At which order in the interaction does each density-matrix bound fail? Singlet o-xylylene (C₈H₈), (8e, 8o)

The model geometry, chosen for the singlet, is planar C2v, with these bond lengths in Å: C1–C2, C7–C8 1.35; C2–C3, C6–C7 1.45; C2–C7 1.47; C3–C4, C5–C6 1.34; C4–C5 1.43; C1–H1, C8–H7 1.08; C1–H2, C8–H8 1.07; C3–H3, C6–H6 1.08; C4–H4, C5–H5 1.08. Angles: C3–C2–C1 119°, C7–C2–C1 124°, H1–C1–C2 121°, H2–C1–C2 123°, H3–C3–C2 117°, H4–C4–C3 121°. Dihedral: C3–C2–C1–H1 0°. H is the Coulomb Hamiltonian of 8 electrons in the 8 active orbitals of a ¹A₁ CASSCF/6-31G solution, with 24 inner orbitals (11 a₁, 2 a₂, 1 b₁, 10 b₂) kept full. The orbitals listed are the canonical Hartree–Fock orbitals of this H. This finite model is defined by its integrals in double precision, and its lower bounds say nothing about the continuum.

Orbitals (C2v labels; main atomic weights):
1 (a₁): σ(C–C, C–H); C4/C5 2p 43%, C4/C5 2s 37%
2 (b₂): σ(C4–H4, C5–H5); H4/H5 1s 46%, C4/C5 2p 39%
3 (a₁): σ(C–C, C–H); C4/C5 2p 74%, H4/H5 1s 23%
4 (b₁): π(C–C); C4/C5 2p 70%, C3/C6 2p 25%
5 (a₂): π*(C–C); C4/C5 2p 66%, C3/C6 2p 21%
6 (a₁): σ*(C4–H4, C5–H5); H4/H5 1s 56%, C4/C5 2p 25%
7 (b₂): σ*(C–C, C–H); H4/H5 1s 39%, C4/C5 2s 38%
8 (b₂): σ*(C4–C5); C4/C5 2p 72%, H4/H5 1s 14%

The determinant Φ with occupations |22220000⟩ lies at −307.4256 hartree. E is H's lowest singlet eigenvalue, in millihartree (mEh) from there, and −E will be called the correlation energy. Now let F be Φ's Fock operator and H(λ) = F + λ(H − F), with integrals again in double precision. E(λ) is its lowest singlet eigenvalue minus ⟨Φ|H(λ)|Φ⟩. How do the lower bounds on E(λ)/λ² depend on λ?

Energy bounds are rounded outwards (lower ones down, upper ones up). The gaps and percentages that follow come from the printed numbers.

⟨H⟩ is linear in the one- and two-electron density matrices (the moments), so its minimum under conditions that every state obeys is a lower bound, here certified in interval arithmetic. The minimizing moments are called the optimum. With annihilators a, occupations n = a†a and their total N, ⟨B†B⟩ ≥ 0 for any linear combination B of monomials aa (D), a†a† (Q) or a†a (G). For aaa (T1) or a†aa (T2), the three-electron terms cancel in ⟨B†B + BB†⟩ ≥ 0. The moments are spin-invariant, and obey the sum rules ⟨X(N − 8)⟩ = ⟨XS_z⟩ = 0 for X = 1 or a†a.

The orbital energies are −847, −629, −582, −428, 420, 680, 747, 839 mEh. As λ → 0, E/λ² tends to the MP2 energy. In it, moving electrons i,j → a,b gives −c(x² + y² − xy)/Δ, with the repulsion integrals x = (i,a|j,b) and y = (i,b|j,a), the rise Δ in orbital energies, and c = 1, 2 or 4 orderings of the indices. The largest terms are:
3,4 → 5,8: (3,5|4,8) = 9 and (3,8|4,5) = 63, so −4×(9² + 63² − 9×63)/2269 = −6.1
1,2 → 6,7: (1,6|2,7) = −57 and (1,7|2,6) = −59, so −4×(57² + 59² − 57×59)/2903 = −4.6
1,3 → 7,8: (1,7|3,8) = 65 and (1,8|3,7) = 25, so −4×(65² + 25² − 65×25)/3015 = −4.3
2,3 → 6,7: (2,6|3,7) = −38 and (2,7|3,6) = −60, so −4×(38² + 60² − 38×60)/2638 = −4.2
3,3 → 8,8: (3,8|3,8) = 105, so −105²/2842 = −3.9
1,4 → 5,7: (1,5|4,7) = 19 and (1,7|4,5) = 53, so −4×(19² + 53² − 19×53)/2442 = −3.5
4,4 → 5,5: (4,5|4,5) = 75, so −75²/1696 = −3.3
From unrounded integrals, all terms add up to −51.38 (uncertified).

Bounds on E/λ², from above by the numerically exact full-CI state Ψ, with each gap as a share of that correlation energy. Pauli caps each spin orbital at one electron, and – was not solved.
λ | weight of Φ | upper | D+Pauli | DQ | DG | DQG | DQG+T1 | DQG+T1+T2
1/32 | 0.99998 | −51.738 | −51991 (100389%) | −250.0 (383%) | −57.38 (11%) | −55.07 (6.4%) | −52.340 (1.2%) | –
1/16 | 0.99992 | −52.107 | −26230 (50239%) | −250.9 (382%) | −57.81 (11%) | −55.48 (6.5%) | −52.704 (1.1%) | –
1/8 | 0.9997 | −52.8651 | −13361 (25174%) | −252.9 (378%) | −58.69 (11%) | −56.33 (6.6%) | −53.455 (1.1%) | −52.8656 (0.00095%)
1/4 | 0.9986 | −54.4677 | −6954 (12667%) | −258 (374%) | −60.56 (11%) | −58.13 (6.7%) | −55.060 (1.1%) | −54.4701 (0.0044%)
1/2 | 0.9937 | −58.0784 | −3827 (6489%) | −268 (361%) | −64.81 (12%) | −62.26 (7.2%) | −58.755 (1.2%) | −58.0935 (0.026%)
1 | 0.966 | −67.6099 | −2487 (3578%) | −322 (376%) | −76.21 (13%) | −73.40 (8.6%) | −68.919 (1.9%) | −67.7330 (0.18%)
2 | 0.603 | −113.253 | −1853 (1536%) | −1328 (1073%) | −128.96 (14%) | −126.19 (11%) | −119.61 (5.6%) | −115.179 (1.7%)
−1/2 | 0.9959 | −46.3221 | −5568 (11920%) | −256 (453%) | −51.28 (11%) | −49.32 (6.5%) | −47.077 (1.6%) | −46.3281 (0.013%)
−1 | 0.986 | −42.3276 | −3314 (7729%) | −301 (611%) | −46.97 (11%) | −45.27 (7.0%) | −43.313 (2.3%) | −42.3567 (0.069%)
seconds at λ = 1 | – | – | 0.1 | 0.2 | 0.3 | 0.3 | 0.7 | 3.5

If a gap in E goes as λᵖ, then doubling λ multiplies the gap in E/λ² by 2ᵖ⁻².
conditions | λ | p
D+Pauli | 1/32 to 1/16 | 2 + log₂(26177.893/51939.262) = 1.0
DQ | 1/32 to 1/16 | 2 + log₂(198.793/198.262) = 2.0
DG | 1/32 to 1/16 | 2 + log₂(5.703/5.642) = 2.0
DQG | 1/32 to 1/16 | 2 + log₂(3.373/3.332) = 2.0
DQG+T1 | 1/32 to 1/16 | 2 + log₂(0.597/0.602) = 2.0
DQG+T1+T2 | 1/4 to 1/2 | 2 + log₂(0.0151/0.0024) = 4.7
To judge by these couplings: D+Pauli fails already at first order; DQ, DG, DQG and DQG+T1 get the second-order (MP2) term wrong; DQG+T1+T2 has an error that falls much faster than λ².

An eigenvalue is the least value of a condition's mean square over B with coefficients of norm 1. These are uncertified, like the moments below (– if above −10⁻⁵).
λ | 1/8 | 1/4 | 1/2 | 1 | 2 | −1/2 | −1
G at the DQ optimum | −0.010 | −0.042 | −0.16 | −0.67 | −3.0 | −0.17 | −0.63
T1 at the DQG optimum | −0.00004 | −0.00015 | −0.00056 | −0.0031 | −0.036 | −0.00043 | −0.0015
T2 at the DQG optimum | −0.00006 | −0.00021 | −0.00081 | −0.0045 | −0.048 | −0.00096 | −0.0027

At λ = 1/4, the DQ optimum violates G, for example on orbitals 6 [σ*(C4–H4, C5–H5)] and 7 [σ*(C–C, C–H)]. Take B₁ = a†₇↓a₆↓ and B₂ = a†₆↑a₇↑.
rounded mean of | Ψ | DQ
B₁†B₁ = n₆↓(1−n₇↓) = n₆↓ − n₆↓n₇↓ | 0.0003 | −0.0006
B₂†B₂ = (1−n₆↑)n₇↑ = n₇↑ − n₆↑n₇↑ | 0.0004 | −0.0006
B₁†B₂ = a†₆↓a₇↓a†₆↑a₇↑ = a†₆↑a†₆↓a₇↓a₇↑ | 0.0001 | 0.0015
The last column's −0.0006 for B₁ is already impossible, and the cross term makes it worse. For B = B₁ − B₂, ⟨B†B⟩ = −0.0006 − 0.0006 − 2×0.0015 = −0.0042, against 0.0005 in Ψ.

At λ = 1/4, the DQG optimum violates T1, for example on orbitals 3 [σ(C–C, C–H)], 6 [σ*(C4–H4, C5–H5)] and 8 [σ*(C4–C5)]. For B = a₈↑a₆↑a₃↑ (braces are anticommutators), {B†, B} = n₃↑n₆↑n₈↑ + (1−n₃↑)(1−n₆↑)(1−n₈↑) = 1 − n₃↑ − n₆↑ − n₈↑ + n₃↑n₆↑ + n₃↑n₈↑ + n₆↑n₈↑ has the mean 0.00004 in Ψ, but −0.00008 in that optimum.

At λ = 1/4, the DQG optimum violates T2, for example on orbitals 1 [σ(C–C, C–H)], 2 [σ(C4–H4, C5–H5)], 4 [π(C–C)], 5 [π*(C–C)] and 7 [σ*(C–C, C–H)]. Take B₁ = a†₄↓a₂↑a₁↓ and B₂ = a†₅↓a₇↓a₂↑.
rounded mean of | Ψ | DQG
{B₁†, B₁} = n₁↓n₂↑(1−n₄↓) + (1−n₁↓)(1−n₂↑)n₄↓ = n₄↓ + n₁↓n₂↑ − n₁↓n₄↓ − n₂↑n₄↓ | 0.00035 | 0.00039
{B₂†, B₂} = n₂↑(1−n₅↓)n₇↓ + (1−n₂↑)n₅↓(1−n₇↓) | 0.00025 | 0.00006
{B₁†, B₂} = −[n₂↑ + (1−n₂↑)]a†₁↓a†₅↓a₇↓a₄↓ = −a†₁↓a†₅↓a₇↓a₄↓ | 0.00020 | 0.00021
In the last column the cross term's size exceeds the Cauchy–Schwarz limit √(0.00039×0.00006) = 0.00015. For B = B₁ − 2B₂, ⟨B†B + BB†⟩ = 0.00039 + 4×0.00006 − 4×0.00021 = −0.00021, against 0.00055 in Ψ.

At λ = 2, the DQ optimum violates G, for example on orbitals 1 [σ(C–C, C–H)], 4 [π(C–C)], 5 [π*(C–C)] and 7 [σ*(C–C, C–H)]. Take B₁ = a†₇↑a₅↓ and B₂ = a†₁↑a₄↓.
rounded mean of | Ψ | DQ
B₁†B₁ = n₅↓(1−n₇↑) = n₅↓ − n₅↓n₇↑ | 0.081 | 0.027
B₂†B₂ = (1−n₁↑)n₄↓ = n₄↓ − n₁↑n₄↓ | 0.075 | 0.015
B₁†B₂ = a†₅↓a₇↑a†₁↑a₄↓ = a†₁↑a†₅↓a₇↑a₄↓ | 0.014 | 0.837
In the last column the cross term's size exceeds the Cauchy–Schwarz limit √(0.027×0.015) = 0.020. For B = B₁ − B₂, ⟨B†B⟩ = 0.027 + 0.015 − 2×0.837 = −1.632, against 0.128 in Ψ.

At λ = −1, the DG optimum violates Q, for example on orbitals 2 [σ(C4–H4, C5–H5)], 4 [π(C–C)] and 5 [π*(C–C)]. Take B₁ = a†₅↑a†₅↓, B₂ = a†₂↑a†₂↓ and B₃ = a†₄↑a†₄↓.
rounded mean of | Ψ | DG
B₁†B₁ = (1−n₅↑)(1−n₅↓) = 1 − n₅↑ − n₅↓ + n₅↑n₅↓ | 0.9941 | 0.9940
B₂†B₂ = (1−n₂↑)(1−n₂↓) = 1 − n₂↑ − n₂↓ + n₂↑n₂↓ | 0.0013 | 0.0024
B₃†B₃ = (1−n₄↑)(1−n₄↓) = 1 − n₄↑ − n₄↓ + n₄↑n₄↓ | 0.0015 | 0.0016
B₁†B₂ = a₅↓a₅↑a†₂↑a†₂↓ = a†₂↑a†₂↓a₅↓a₅↑ | 0.0084 | 0.0240
B₁†B₃ = a₅↓a₅↑a†₄↑a†₄↓ = a†₄↑a†₄↓a₅↓a₅↑ | 0.0374 | 0.0424
B₂†B₃ = a₂↓a₂↑a†₄↑a†₄↓ = a†₄↑a†₄↓a₂↓a₂↑ | 0.0006 | −0.0015
For B = B₁ − 8B₂ − 12B₃, the last column gives ⟨B†B⟩ = 0.9940 + 64×0.0024 + 144×0.0016 − 16×0.0240 − 24×0.0424 − 192×0.0015 = −0.3116, against 0.3765 in Ψ.

The DQ gap is 30 times the DG gap with repulsion (λ = 1), and 56 times it with attraction (λ = −1).